The equation of state of the Falicov–Kimball model on the chain of linked pentagons

Spin-½ electrons move on an infinite one-dimensional lattice with sites A, B, C, D and E in each cell. Each cell's bonds, with the far end's cell offset in brackets, are of four types:
  α (in pentagons): A–B, C–D
  β (in pentagons): A–E, D–E
  γ (in pentagons): B–C
  δ (links): D–A(1)
Coordination numbers are 3 for A and D, and 2 for B, C and E.

  H = −Σ_bonds t↑ T↑_ij + Σ_sites U d_i,

with T↑_ij = c†_i↑ c_j↑ + h.c., n_i = n_i↑ + n_i↓ and d_i = n_i↑ n_i↓. Here t↑ = 1 and U = 4. Let e(n) be the ground-state energy per site at n electrons per site. What do bounds on it prove about the chemical potential, the charge gap at n = 6/5 and phase separation?

Bounds are rounded outwards (lower ones down, upper ones up). Percentages come from the printed numbers.

Lower bounds come from Anderson's argument. In a symmetry-averaged state equivalent terms have equal means, so one cell of H − μ Σ n_i has the same mean as any cluster operator h with the same total coefficient for each type of term. That mean is at least the lowest level of h over all particle numbers, or the sum of these if several clusters share h. The equivalent sites are A ~ D and B ~ C. The coefficients are optimized on the sites C0 D0 E0 A1 (I) and A0 B0 C0 D0 (II), and then on D0 A1 B1 C1 D1 E1 A2, in 1 s a point. Sites are named by position, so B1 is site B of cell 1. Upper bounds are from matrix-product states of bond dimension up to 56. The gap between the two is given relative to the energy that the upper bound gains over uncorrelated sites, filled at random so as to minimize just the on-site terms.

At n = 6/5, with sites numbered from 1 as listed, the coefficients on four sites, at μ = 2.88, round to
  h on I = −0.93 T↑_12 − 2 T↑_23 − T↑_24 + 4.75 d_2 + 0.01 d_1 + 4 d_3 − 2.79 n_2 − 2.88 n_3.
  h on II = −1.07(T↑_12 + T↑_34)/2 − T↑_23 + 3.25(d_1 + d_4)/2 + 7.99(d_2 + d_3)/2 − 2.97(n_1 + n_4)/2 − 5.76(n_2 + n_3)/2.
With 0, 1, 2, … electrons the lowest levels are about 0.00, −5.03, −6.910, −6.911, −6.911, −6.911, −6.902, −6.47, −2.58 on I; 0.00, −3.99, −6.25, −7.74, −9.141, −9.138, −9.133, −8.47, −6.22 on II. The proved minima give e ≥ [−6.9106 − 9.1414 + 2.88 × 6]/5 = 0.2456. A separate certificate, not shown, has less rounded coefficients, and its own minima over all particle numbers give 0.2467.

The table's other lower bounds, including all those on 7 sites, come from separate certificates that are not shown. Unless stated otherwise, what follows uses the better lower bound in each row. Each certificate holds at every density, as a line of slope μ below e(n).
n | lower bound, 4 sites | lower bound, 7 sites | upper bound | uncorrelated sites | gap | the better bound's line
1/5 | −0.4963 | −0.4479 | −0.4336 | 0 | 3.3% | −0.1283 − 1.598n
2/5 | −0.7423 | −0.6474 | −0.6181 | 0 | 4.7% | −0.347 − 0.751n
4/5 | −0.5533 | −0.4828 | −0.4584 | 0 | 5.3% | −1.4588 + 1.22n
1 | −0.2844 | −0.2245 | −0.2196 | 0 | 2.2% | −2.3395 + 2.115n
6/5 | 0.2467 | 0.3317 | 0.3976 | 0.8000 | 16% | −3.0943 + 2.855n
8/5 | 1.6577 | 1.7042 | 2.0063 | 2.4000 | 77% | −5.6718 + 4.61n
9/5 | 2.7037 | 2.7731 | 2.9841 | 3.2000 | 98% | −8.0395 + 6.007n
Exactly, e(0) = 0 and e(2) = 4.

Since e is convex, its slopes on either side of n lie between those of any chords to a lower and a higher density. The best chords give:
  n = 1/5: μ ≥ (−0.4479 − 0)/0.2 ≥ −2.24 and μ ≤ (−0.6181 + 0.4479)/0.2 ≤ −0.85
  n = 2/5: μ ≥ (−0.6474 + 0.4336)/0.2 ≥ −1.07 and μ ≤ (−0.4584 + 0.6474)/0.4 ≤ 0.48
  n = 4/5: μ ≥ (−0.4828 + 0.6181)/0.4 ≥ 0.33 and μ ≤ (−0.2196 + 0.4828)/0.2 ≤ 1.32
  n = 1: μ ≥ (−0.2245 + 0.4584)/0.2 ≥ 1.16 and μ ≤ (0.3976 + 0.2245)/0.2 ≤ 3.12
  n = 6/5: μ ≥ (0.3317 + 0.2196)/0.2 ≥ 2.75 and μ ≤ (2.0063 − 0.3317)/0.4 ≤ 4.19
  n = 8/5: μ ≥ (1.7042 − 0.3976)/0.4 ≥ 3.26 and μ ≤ (4 − 1.7042)/0.4 ≤ 5.74
  n = 9/5: μ ≥ (2.7731 − 0.3976)/0.6 ≥ 3.95 and μ ≤ (4 − 2.7731)/0.2 ≤ 6.14
The charge gap at n = 6/5, the jump of the slope, is at most 4.19 − 2.75 = 1.44. Chords cannot show that it is positive.

If two densities coexist, e is linear between them. That rules out these pairs, and any that enclose them:
  0 and 2/5: mixed with weights 1/2 and 1/2, they have energy at least −0.3237, but e(1/5) ≤ −0.4336;
  1/5 and 4/5: mixed with weights 2/3 and 1/3, they have energy at least −0.4596, but e(2/5) ≤ −0.6181;
  2/5 and 1: mixed with weights 1/3 and 2/3, they have energy at least −0.3655, but e(4/5) ≤ −0.4584;
  4/5 and 6/5: mixed with weights 1/2 and 1/2, they have energy at least −0.0756, but e(1) ≤ −0.2196;
  1 and 8/5: mixed with weights 2/3 and 1/3, they have energy at least 0.4184, but e(6/5) ≤ 0.3976;
  6/5 and 2: mixed with weights 1/2 and 1/2, they have energy at least 2.1658, but e(8/5) ≤ 2.0063.

At a given μ the density minimizes e − μn. A line a + sn and a trial value Φ of e − μn then require a + (s − μ)n ≤ Φ.
  At μ = 0 the state with n = 2/5 reaches −0.6181, so n ≥ (−0.6181 + 0.3470)/(−0.751) ≥ 0.36 and n ≤ (−0.6181 + 1.4588)/1.22 ≤ 0.69.
  At μ = 1.5 the state with n = 1 reaches −1.7196, so n ≥ (−1.7196 + 1.4588)/(1.22 − 1.5) ≥ 0.93 and n ≤ (−1.7196 + 2.3395)/(2.115 − 1.5) ≤ 1.01.
  At μ = 3 the state with n = 1 reaches −3.2196, so n ≥ (−3.2196 + 2.3395)/(2.115 − 3) ≥ 0.99 and n ≤ (−3.2196 + 5.6718)/(4.61 − 3) ≤ 1.53.
  At μ = 4.5 the state with n = 8/5 reaches −5.1937, so n ≥ (−5.1937 + 3.0943)/(2.855 − 4.5) ≥ 1.27 and n ≤ (−5.1937 + 8.0395)/(6.007 − 4.5) ≤ 1.89.